First hole band in a continuum model of twisted bilayer MoTe₂ at 2.5°, with a 2 meV bias

Take a moiré period of 8.1 nm and a mass of 0.6 mₑ, rounded so that a wave p = (h, j), in reciprocal vectors 60° apart, costs 51|p|² = 51(h² + hj + j²) meV. Summing over g = (1, 0), (−1, 1), (0, −1), and with illustrative couplings, one valley's holes see −22 Σ cos(g·r + 108°) + 1 in layer 1 and −22 Σ cos(g·r − 108°) − 1 in layer 2. Tunnelling out of layer 2 multiplies by −18 Σ exp(iq·r), over q = (−1/3, −1/3), (2/3, −1/3), (−1/3, 2/3). Bloch vector k has p = k + G + K in layer 1 and k + G − K in layer 2, with K = (1/3, 1/3). G is any reciprocal vector. With bands E₁(k) ≤ E₂(k) ≤ …, bound the first one's width W and the gap Δ = min E₂ − max E₁, and test whether the band is topological.

Bounds not marked as approximate are rounded outwards (lower ones down, upper ones up), scaled squared distances up and margins down. Percentages and bounds on W and Δ come from the printed numbers.

The potential is at least −65.6 and the tunnelling at most 54 in norm, so H ≥ 51|p|² − 119.6. Using that on the waves beyond a cutoff, in the Schur complement, gives a lower matrix to set against Ritz's. At Γ and ±K, combine each wave with its turns by 120°, which takes (1, 0) to (−1, 1), and by 240°, weighted by 1, ωᵐ and ω²ᵐ, with ω = exp(2πi/3). H conserves this rotation index m, and the waves with |p|² ≤ 1/3 give these small matrices:

k | m | layer: diagonal entry | size of coupling | lowest level ≤ | with more waves
Γ | 0 | 1: 17 + 1 − 22 cos 108° ≈ 24.80; 2: 17 − 1 − 22 cos 108° ≈ 22.80 | 36 | −12.21 | [−14.96, −14.95]
Γ | 1 | 1: 17 + 1 − 22 cos 228° ≈ 32.72; 2: 17 − 1 − 22 cos 228° ≈ 30.72 | 18 | 13.70 | [−3.04, −3.03]
Γ | 2 | 1: 17 + 1 − 22 cos 348° ≈ −3.52; 2: 17 − 1 − 22 cos 348° ≈ −5.52 | 18 | −22.54 | [−24.67, −24.66]
K | 0 | 1: 17 + 1 − 22 cos 108° ≈ 24.80; 2: −1 | 18√3 | −21.84 | [−28.94, −28.93]
K | 1 | 1: 17 + 1 − 22 cos 348° ≈ −3.519 | – | −3.51 | [−17.88, −17.87]
K | 2 | 1: 17 + 1 − 22 cos 228° ≈ 32.721 | – | 32.73 | [4.37, 4.38]
−K | 0 | 1: 1; 2: 17 − 1 − 22 cos 108° ≈ 22.80 | 18√3 | −21.12 | [−27.89, −27.88]
−K | 1 | 2: 17 − 1 − 22 cos 348° ≈ −5.519 | – | −5.51 | [−19.62, −19.61]
−K | 2 | 2: 17 − 1 − 22 cos 228° ≈ 30.721 | – | 30.73 | [3.81, 3.82]

In the whole zone |k| ≤ 1/√3, and one lower matrix serves for all levels below −13 if the omitted waves lie higher:

waves | omitted waves at least | upper − lower for E₁ and E₂ at the corners
24 | 51(√(13/3) − 1/√3)² − 119.6 ≈ −4 | up to about 51
42 | 51(√(19/3) − 1/√3)² − 119.6 ≈ 72 | up to about 0.14
72 | 51(√(31/3) − 1/√3)² − 119.6 ≈ 235 | up to about 0.00054

The rotations and a mirror with complex conjugation leave 1/6 of the zone, a triangle with corners Γ = (0, 0), K′ = (2/3, −1/3) and K = (1/3, 1/3) (K′ is equivalent to −K). Cut it into cells, and let μ ≤ E₁ be the lower matrix's least eigenvalue. For any point c, μ − 51|k − c|² is concave in k, so its least value at the corners bounds the whole cell. With rounded entries, four triangles give E₁ ≥ −31.30:

corners | μ there | c | 51 × squared distance to c | least difference
Γ, (1/3, −1/6), (1/6, 1/6) | −24.67, −26.82, −27.28 | (0.24, 0.02) | 3.21, 1.34, 0.83 | −28.16
(1/6, 1/6), (1/3, −1/6), K | −27.28, −26.82, −28.94 | (0.33, 0.12) | 1.09, 4.15, 2.36 | −31.30
(1/3, −1/6), (1/2, 0), K | −26.82, −28.03, −28.94 | (0.33, 0.12) | 4.15, 1.17, 2.36 | −31.30
(1/3, −1/6), K′, (1/2, 0) | −26.82, −27.89, −28.03 | (0.54, −0.16) | 2.26, 1.24, 1.07 | −29.13

From above, freeze each cell's lowest state at its centre. Its energy is convex in k, so the corners prove E₁ ≤ −22.61:

corners | frozen state's energy there
Γ, (1/3, −1/6), (1/6, 1/6) | −22.61, −25.05, −25.42
(1/6, 1/6), (1/3, −1/6), K | −26.87, −22.72, −26.57
(1/3, −1/6), (1/2, 0), K | −23.28, −27.69, −26.02
(1/3, −1/6), K′, (1/2, 0) | −25.77, −26.60, −26.44

E₂ is bounded from below like E₁, after adding to the lower matrix a large multiple of the projector on the centre's lowest state, which has rank one. Conversely, E₁ ≤ −28.93055 at K, E₁ ≥ −24.66647 at Γ and E₂ ≤ −19.61490 at −K, so Δ ≤ 5.05157 and W ≥ 4.26408. The slack is the distance to that, as a share of it. Now bisect the worst cell repeatedly, each half keeping its parent's bound if that is better. Here the corner values and distances aren't rounded.

triangles, at most | min E₁ ≥ | max E₁ ≤ | min E₂ ≥ | W ≤ | slack | time
4 | −31.15 | −22.61 | −22.75 | 8.54 | 100% | 0.2 s
16 | −28.960 | −24.640 | −19.790 | 4.320 | 1.3% | 0.7 s
64 | −28.93074 | −24.66641 | −19.61513 | 4.26433 | 0.0059% | 2.9 s

So 4.26408 ≤ W ≤ 4.26433 and 5.05128 ≤ Δ ≤ 5.05157 meV. The band is isolated, with Δ/W ≥ 1.1, and has m = 2, 0 and 0 at Γ, K and −K. Up to sign, their sum is the Chern number modulo 3, so it isn't zero.

As the tunnelling varies from its 18 meV, these are the lowest state's m and the least margin by which it lies below the next:

tunnelling | Γ | K | −K
2 | 2, by 2.5 | 0, by 5.0 | 0, by 1.0
5 | 2, by 4.4 | 0, by 5.3 | 0, by 1.5
12 | 2, by 9.6 | 0, by 7.5 | 0, by 4.1
30 | 0, by 5.4 | 0, by 21 | 0, by 19

So bands 1 and 2 touch at Γ between 12 and 30.